Quantum Max Cut on a graph with 9 vertices and 16 edges

On 9 qubits, hᵢⱼ = (1 − SWAPᵢⱼ)/2 projects on a singlet. Bound the top eigenvalue λ of Σ hᵢⱼ over the 16 edges 1–2, 1–6, 1–7, 2–3, 2–8, 3–4, 3–6, 3–8, 4–5, 4–9, 5–6, 5–9, 6–7, 7–8, 7–9, 8–9.

Bounds are rounded outwards (lower ones down, upper ones up). Percentages come from the printed bounds, and the share of λ that the matching achieves is rounded down.

Any state's score bounds λ from below. A maximum cut, {1,4,6,8,9} | {2,3,5,7}, misses 1–6, 2–3, 4–9, 8–9, and scores 12/2 as a product state. Singlets on the matching 1–2, 3–8, 4–9, 5–6 leave 1/4 on the other edges, and score 4 + 12/4 = 7.

From above, a star of d edges has Σh ≤ (d+1)/2, so the positive parts of 2⟨h⟩ − 1 form a fractional matching. Its dual, yᵢ + yⱼ ≥ 1 with y = 1/2 on every vertex, gives λ ≤ (16 + 4.5)/2 = 10.25.

Squares of Hermitian operators are nonnegative, and expand by h² = h and {hᵢⱼ, hᵢₖ} = (hᵢⱼ + hᵢₖ − hⱼₖ)/2. Images are under (1 2)(3 6)(4 5)(7 8).
  (5 − 3(h₁₂ + h₁₇) − h₁₆)² = 25 − 15(h₁₂ + h₁₇) − 6h₁₆ − 1.5(h₂₆ + h₆₇) − 4.5h₂₇, weight 9, 2 images
  (4 − 3h₃₄ − h₄₅ − 2h₄₉)² = 16 − 10.5h₃₄ − 4.5h₄₅ − 8h₄₉ − 1.5h₃₅ − 3h₃₉ − h₅₉, weight 4, 2 images
  (9 − 2h₁₆ − 3(h₃₆ + h₆₇) − 6h₅₆)² = 81 − 20h₁₆ − 28.5(h₃₆ + h₆₇) − 48h₅₆ − 3(h₁₃ + h₁₇) − 6h₁₅ − 9(h₃₅ + h₅₇) − 4.5h₃₇, weight 5, 2 images
  (3 − 2(h₁₆ + h₁₇ + h₆₇))² = 9 − 6(h₁₆ + h₁₇ + h₆₇), weight 21, 2 images
  (3 − 2(h₄₅ + h₄₉ + h₅₉))² = 9 − 6(h₄₅ + h₄₉ + h₅₉), weight 41
  (3 − 2(h₇₈ + h₇₉ + h₈₉))² = 9 − 6(h₇₈ + h₇₉ + h₈₉), weight 47
The weighted sum is ≥ 0, with constant 2×9×25 + 2×4×16 + 2×5×81 + 2×21×9 + 41×9 + 47×9 = 2558. Dropping non-edges, each coefficient of −h should reach 282:
  1–2: 2×9×15 = 270, short by 12
  1–6, 2–3: 9×6 + 5×20 + 21×6 = 280, short by 2 each
  1–7, 2–8: 9×15 + 5×3 + 21×6 = 276, short by 6 each
  3–4, 5–6: 4×10.5 + 5×48 = 282
  3–6: 2×5×28.5 = 285
  3–8, 6–7: 9×1.5 + 5×28.5 + 21×6 = 282
  4–5: 2×4×4.5 + 41×6 = 282
  4–9, 5–9: 4×8 + 4×1 + 41×6 = 282
  7–8: 47×6 = 282
  7–9, 8–9: 47×6 = 282
Since h ≤ 1, λ ≤ (2558 + 28)/282 < 9.1703.

Diagonalization certifies 8.32659 ≤ λ ≤ 8.32660. Measured from the lower end, the stars are 23% off and these squares 10%. At level k of a hierarchy, a semidefinite program finds the best sum of squares of degree-k polynomials in Paulis or swaps:
  Pauli level 1 (20 moments): λ ≤ 11.3590, 36% off
  swap level 1 (218 moments): λ ≤ 8.6651, 4.1% off
  Pauli level 2 (218 moments): λ ≤ 8.5427, 2.6% off
  swap level 1 plus products of two edges (813 moments, 1 s): λ ≤ 8.32660, <0.001% off

Uncertified ⟨h⟩ at swap level 1 (in brackets, the top eigenstate), for one edge of each symmetry class: 0.81 (0.79) on 1–2, 0.40 (0.36) on 1–6, 0.53 (0.60) on 1–7, 0.76 (0.74) on 3–4, 0.53 (0.65) on 3–6, 0.51 (0.38) on 3–8, 0.54 (0.70) on 4–5, 0.45 (0.33) on 4–9, 0.51 (0.78) on 7–8, 0.49 (0.30) on 7–9. The relaxation puts 12.262 on the 36 pairs within {1…9}, where a total spin ≥ 1/2 allows (9 − 1)(9 + 3)/8 = 12. That constraint alone gives 8.5820, closing 25% of the gap.

Total spin 9/2 scores 0. For each lower total spin S, the top eigenvalue, and its bound from swap level 1 with ⟨hS²⟩ = S(S+1)⟨h⟩ imposed:
  S = 7/2, irrep [8,1], dimension 9 − 1 = 8: x/2 ≈ 3.132, where x⁴ − 18x³ + 117x² − 323x + 317 = 0; bound 3.176
  S = 5/2, irrep [7,2], dimension 36 − 9 = 27: 5.586; bound 5.812
  S = 3/2, irrep [6,3], dimension 84 − 36 = 48: 7.315; bound 7.600
  S = 1/2, irrep [5,4], dimension 126 − 84 = 42: 8.327; bound 8.567
Only S = 1/2 has a bound reaching λ.

By the printed squares alone, the matching achieves 7/9.1703 ≥ 76.3% of λ.